Closed-form bounds for a 16-site piece of the square lattice in the Hubbard model

The sites, with one orbital each, lie on a square grid:

 1   2
 3   4   5   6   7   8
     9  10  11  12  13
        14  15  16

The 22 nearest-neighbour bonds are 1–2, 3–4–5–6–7–8, 9–10–11–12–13, 14–15–16, 1–3, 2–4, 4–9, 5–10, 6–11, 7–12, 8–13, 10–14, 11–15 and 12–16. The Hamiltonian is H = −t Σ hᵢⱼ + U Σ nᵢ↑nᵢ↓, where hᵢⱼ = Σσ (c†ᵢσ cⱼσ + h.c.) hops along a bond. Here t = 1 and U = 2.4, so energies are in units of t.

We bracket E₀, the lowest energy of this finite lattice model with 16 electrons, from the bond graph and its spectrum. Working figures are rounded, while bounds come from interval arithmetic.

Bounds are rounded outwards (lower ones down, upper ones up, after a tiny safety margin that can shift even round values), and working figures to the nearest. Gaps and percentages come from the printed bounds, and a percentage after “at least” is rounded down.

The graph is bipartite, with the nine sites 2, 3, 5, 7, 9, 11, 13, 14 and 16 on one sublattice and seven on the other, so by Lieb's theorem the ground state has spin 1. Its adjacency matrix A has two zero eigenvalues, and the others are ±x, where y = x² solves y⁷ − 22y⁶ + 173y⁵ − 610y⁴ + 988y³ − 672y² + 158y − 8 = 0. So x = 3.0597, 2.3879, 1.8760, 1.4609, 0.9415, 0.5719 and 0.2623. Dropping the repulsion gives E₀ ≥ −2Σx ≥ −21.121.

At half filling the repulsion equals 1.2Σ(nᵢ − 1)². Shared equally among each site's bonds, it leaves 22 dimers, whose lowest states are singlets at w/2 − √(w²/4 + 4), with w the mean of 2.4/degree over the two ends.

degrees | bonds | w | energy ≥
2 and 2 | 3 | 6/5 | −1.4881
2 and 3 | 3 | 1 | −1.5616
2 and 4 | 7 | 9/10 | −1.6001
3 and 3 | 2 | 4/5 | −1.6397
3 and 4 | 5 | 7/10 | −1.6804
4 and 4 | 2 | 3/5 | −1.7224

These add up to −35.4760, worse than dropping the repulsion. Give each site all of its repulsion and half of each hop. Its d neighbours act as one orbital with hopping √d/2, so that star's lowest energy is 0.6 − √(0.36 + d). With eight of degree 2, four of degree 3 and four of degree 4, E₀ ≥ −8×0.9363 − 4×1.2331 − 4×1.4881 = −18.3752.

Langer and Mattis's bound splits H − 9.6 by spin, into two copies of Tσ + 0.6Σsᵢ(nᵢσ − ½), where Tσ is one spin's hopping and sᵢ = 2nᵢ,−σ − 1 = ±1 is conserved. With s the diagonal matrix of those signs, each is at least −½tr√(A² + 0.36 − 0.6(As + sA)). Changing sign on one sublattice reverses only the last term, so by concavity it can be dropped:
E₀ ≥ 9.6 − tr√(A² + 0.36) ≈ 9.6 − 2(3.1180 + 2.4621 + 1.9696 + 1.5793 + 1.1164 + 0.8289 + 0.6548) − 2×0.6 = −15.0582, and the certified bound is E₀ ≥ −15.059.

For upper bounds, let the two spins fill the negative levels of −A with opposite staggered potentials ±Δ. At Δ = 0.7, with ω = √(x² + Δ²), each eigenvalue ±x contributes −x²/ω to the hopping energy and Δ/ω to the total staggered moment.

x | eigenvalues | ω | x²/ω | Δ/ω
3.0597 | 2 | 3.139 | 2.982 | 0.223
2.3879 | 2 | 2.488 | 2.292 | 0.281
1.8760 | 2 | 2.002 | 1.758 | 0.350
1.4609 | 2 | 1.620 | 1.317 | 0.432
0.9415 | 2 | 1.173 | 0.756 | 0.597
0.5719 | 2 | 0.904 | 0.362 | 0.774
0.2623 | 2 | 0.748 | 0.092 | 0.936
0.0000 | 2 | 0.700 | 0.000 | 1.000

The hopping energy is −19.118, and the moment per site is m = 0.5741. Each site's double occupancy is (1 − mᵢ²)/4, and uneven moments only lower the total, so this spin-density wave's repulsion is at most 9.6(1 − m²) ≈ 6.436, and E₀ ≤ −12.682. A self-consistent unrestricted determinant reaches −12.734, with |n↑ − n↓| = 0.69 (2, 3), 0.63 (9), 0.61 (13), 0.60 (1), 0.59 (16), 0.58 (8, 14), 0.57 (5), 0.56 (7), 0.54 (11), 0.50 (15), 0.47 (12), 0.45 (4, 10) and 0.43 (6) on the sites in brackets.

A product of singlets puts the two-electron ground state on 1–3, 4–9, 6–7, 8–13, 10–14, 11–15 and 12–16 (1.2 − √5.44 = −1.1324 each), and leaves one electron on each of sites 2 and 5. The other 15 bonds average to zero, so E₀ ≤ −7.926.

With the unrestricted determinant, −15.059 ≤ E₀ ≤ −12.734, a gap of 18% of that state's binding energy from separate sites. A matrix-product state of bond dimension 200 reaches −13.592, so at least 36% of that gap is on the upper side. Redoing the closed-form constructions at other U gives:

U | E₀ ≥ | ≤ spin-density wave | ≤ product of singlets | gap to the best of these
0.5 | −19.502 | −19.162 | −12.358 | 1.8%
1 | −18.113 | −17.248 | −10.930 | 5.0%
2 | −15.832 | −13.831 | −8.652 | 14%
4 | −12.527 | −9.246 | −5.798 | 35%
8 | −8.594 | −5.224 | −3.304 | 65%
16 | −5.060 | −2.713 | −1.723 | 87%